The best shape of cluster for the Kondo lattice model on the zigzag ladder at n = 1

Spin-½ electrons move on an infinite one-dimensional lattice. Each site i also has a localized spin ½, labelled i′. The bonds are of two types:
  α (first neighbours): j–(j+1), with t = 1
  β (second neighbours): j–(j+2), with t = 0.8
Each site has four bonds.

  H = −Σ_bonds t T_ij + Σ_sites J_K S_i·S_i′,

with T_ij = Σ_σ (c†_iσ c_jσ + h.c.), n_i = n_i↑ + n_i↓ and S_i the spin at i. Here J_K = 0.5. There is n = 1 electron per site, and e is the ground-state energy per site.

Which of these clusters of four sites gives the highest lower bound on e?
  (a) 0 1 3 5
  (b) 0 2 3 5
  (c) 0 1 3 4
  (d) 0 1 2 4
  (e) 0 1 2 3

Bounds are rounded outwards (lower ones down, upper ones up). Gaps come from the printed numbers.

Averaging a ground state over the lattice's symmetries keeps its energy and gives equivalent terms equal means. So if a cluster operator h has the same total coefficient, for each type of term, as one cell of H − μ Σ n_i, then e − μ = ⟨h⟩, which is at least the lowest level λ of h over all sectors of particle number and Sᶻ. Each bound has its own best μ, and a cluster's means refer to a mixture of the lowest states of h with the right density. A cell has one α bond and one β bond, so with the sites numbered as listed, equal weights are:
cluster | bonds | shape | weight of a bond (α, β) | of a site
(a) | α 12, β 23 34 | path | 1, 1/2 | 1/4
(b) | α 23, β 12 34 | path | 1, 1/2 | 1/4
(c) | α 12 34, β 23 | path | 1/2, 1 | 1/4
(d) | α 12 23, β 13 34 | triangle, one dangling site | 1/2, 1/2 | 1/4
(e) | α 12 23 34, β 13 24 | two triangles | 1/3, 1/2 | 1/4

Upper bounds come from trial states. Uncorrelated sites, filled at random so as to minimize just the on-site terms, have energy −0.375. A Fermi sea among frozen local spins (hardly any net spin) gives e ≤ −1.4259. Matrix-product states of bond dimension 16, 40 and 100 give e ≤ −1.3741, −1.4277 and −1.4405. A gap is the distance from a lower bound to −1.4405, relative to the energy −0.375 + 1.4405 = 1.0655 gained over the uncorrelated sites.

Each bound is at its best μ. N lists the particle numbers in one optimal mixture, with uncertified probabilities.
cluster | equal weights | optimized weights | gap | N | seconds
(a) | −2.9235 | −2.5714 | 106% | 2 (0.05), 3 (0.04), 4 (0.81), 5 (0.06), 6 (0.04) | 0.9
(b) | −2.5895 | −2.5705 | 106% | 4 | 0.2
(c) | −2.5756 | −2.5703 | 106% | 4 | 0.1
(d) | −2.2531 | −1.9008 | 43% | 4 | 0.6
(e) | −1.8746 | −1.7502 | 29% | 4 | 0.3

Cluster (e) is best either way. Here a cluster with more bonds always gives the better optimized bound.

The weights of (a), at μ = 0, round to
  h = −T_12 − 0.8 T_23 + 0.5 S_2·S_2′.
With 0, 1, 2, … electrons the lowest levels are about 0.00, −1.48, −2.571, −2.571, −2.571, −2.571, −2.571, −1.48, 0.00. The proved minimum gives e ≥ −2.5714.

The weights of (d), at μ = 1.18, round to
  h = −0.42 T_12 − 0.58 T_23 − 0.61 T_13 − 0.19 T_34 + 0.04 S_1·S_1′ + 0.04 S_2·S_2′ + 0.38 S_3·S_3′ + 0.04 S_4·S_4′ − 0.42 n_1 − 0.39 n_2 − 0.41 n_3 + 0.04 n_4.
The levels are about 0.00, −1.62, −3.00, −3.079, −3.084, −3.081, −3.045, −2.85, −2.36. The proved minimum gives e ≥ −3.0838 + 1.18 = −1.9038. A separate certificate, not shown, has less rounded coefficients, and its own minimum over all particle numbers gives −1.9008.

For (e), at μ = 0.55, h is the sum over rows of the coefficient times the average of the operators.
operators | equal share | mean at equal shares (uncertified) | optimized coefficient, rounded
T_ij on α bonds, total −1:
  T_12, T_34 | 2/3 | 0.58 | −0.75
  T_23 | 1/3 | 1.14 | −0.25
S_i·S_i′, total 0.5:
  S_1·S_1′, S_4·S_4′ | 1/2 | −0.07 | 0.21
  S_2·S_2′, S_3·S_3′ | 1/2 | −0.04 | 0.29
n_i, total −0.55:
  n_1, n_4 | 1/2 | 1.34 | −0.12
  n_2, n_3 | 1/2 | 0.66 | −0.43
The terms that leave no choice add −0.8(T_13 + T_24)/2.
The levels are about 0.00, −1.12, −2.13, −2.252, −2.300, −2.299, −2.19, −1.69, −1.10. The proved minimum gives e ≥ −2.3004 + 0.55 = −1.7504. A separate certificate with less rounded coefficients gives −1.7502. Equal weights let ⟨n_1⟩ exceed ⟨n_2⟩ by 0.68, and the optimum brings both to about 1.00.

The gap 0.3097 of (e) splits among the terms of H by the difference of their uncertified means:
term | coefficient per site | mean in the bound | in the best trial state | part of the gap
T_ij on α bonds | −1 | 0.504 | 0.802 | −0.298
T_ij on β bonds | −0.8 | 1.416 | 0.721 | 0.556
S_i·S_i′ | 0.5 | −0.227 | −0.124 | 0.052

Two shapes can share H, each adding its own λ. Pairing (e) with (d) gives −1.7372 and with (a) −1.7454, and pairing it with (b) or (c) gains nothing at this precision.

Result: −1.7372 ≤ e ≤ −1.4405, a gap of 28%. The lower bound comes from pairing (e) with (d), by a separate certificate that is not shown. The best mean-field energy found, −1.4259, is too high by 0.0146 to 0.3113.

With J_K set to zero, the optimized bounds become (a) −2.5613, (b) −2.5613, (c) −2.5613, (d) −1.8367 and (e) −1.6493, so the lead is unchanged.